Young-diagram inequalities for the SU(3) bond-alternating chain

For each n ∈ ℤ, the sites aₙ and bₙ have three states (colours), P swaps two sites, and

H = Σₙ [2 P(aₙ, bₙ) + P(bₙ, aₙ₊₁)].

Bound the ground-state energy per cell, e, in exact rationals.

Bounds and percentage ranges are rounded outwards (lower ends down, upper ends up). The gap and percentages come from the printed bounds.

Averaged over n, let x = ⟨P(aₙ, bₙ)⟩ and y = ⟨P(bₙ, aₙ₊₁)⟩, so that e = 2x + y. A block here is two groups of sites, with one coupling inside each and one between them. The sum P(A) of all swaps in a group equals Σ(column − row) over the boxes of its Young diagram, which has at most three rows and is written by row lengths. The swaps across are P(A; B) = P(A ∪ B) − P(A) − P(B), and α⊗β → γ gives the diagrams of A, B and A ∪ B. A block's lowest level, averaged over its images under the lattice's symmetries, is a linear inequality on the means, and a linear program combines these.

Single bonds give x ≥ −1 and y ≥ −1, so e ≥ −2 − 1 = −3. Such blocks of three, four, five or six gain nothing in x and y alone.

Bring in the uncoupled p = ⟨P(aₙ, aₙ₊₁) + P(bₙ, bₙ₊₁)⟩/2, which must cancel in the end:
- 2P(a₁, a₂; b₁) − P(a₁, a₂) is least for [11]⊗[1] → [111], at 2(−3 + 1) − (−1) = −3, tied with [2]⊗[1] → [21], so 2x + 2y − p ≥ −3.
- P(a₁, b₂; b₁, a₂) is least for [11]⊗[2] → [211], at −2 + 1 − 1 = −2, tied with [2]⊗[11] → [211] and [2]⊗[2] → [22], so x + p ≥ −1.
Then e = (1/2)x + (1/2)(2x + 2y − p) + (1/2)(x + p) ≥ −1/2 − 3/2 − 1/2 = −5/2 = −2.5. An optimal point is x = −1, y = −1/2, p = 0.

All two-group blocks of up to six among seven consecutive sites (ordered a₁, b₁, a₂, …), with 9 unknowns, stay at −5/2. The uncoupled p was picked with hindsight, by trying subsets of the means in this program's certificate.

From above, take products of antisymmetrized blocks. A swap is −1 inside one, and between blocks its mean is the chance of equal colours. Periods of 1, 2, 3 and 4 cells were searched.
- Single sites, repeated every cell: give colour 1 to a₁ and colour 2 to b₁. Then x = 0 and y = 0, so e ≤ 0.
- Pairs, repeated every two cells: antisymmetrize a₁b₁ in colours {1, 2} and a₂b₂ in colours {1, 3}. Then x = −1 and y = 1/4, so e ≤ −7/4 = −1.75.
- Up to three sites: nothing lower was found.

Numerically, weighted clusters of 9 sites certify e ≥ −2.279 (0.6 s), and a matrix-product state of bond dimension 32 certifies e ≤ −2.214 (2 s). The gap between the rational bounds −5/2 and −7/4 is 0.750, about 23% of the best upper bound's depth below the infinite-temperature energy of 1. By the numerical bounds, the rational lower bound's own error is 29 to 39% of that gap.

The matrix-product state has x = −0.880, y = −0.455 and p = 0.058 (uncertified). Its excess over −5/2 is the sum of each inequality's slack times its multiplier:

inequality | slack | multiplier | product
x ≥ −1 | 0.120 | 1/2 | 0.060
2x + 2y − p ≥ −3 | 0.272 | 1/2 | 0.136
x + p ≥ −1 | 0.178 | 1/2 | 0.089

These products, from the rounded means, add up to 0.285.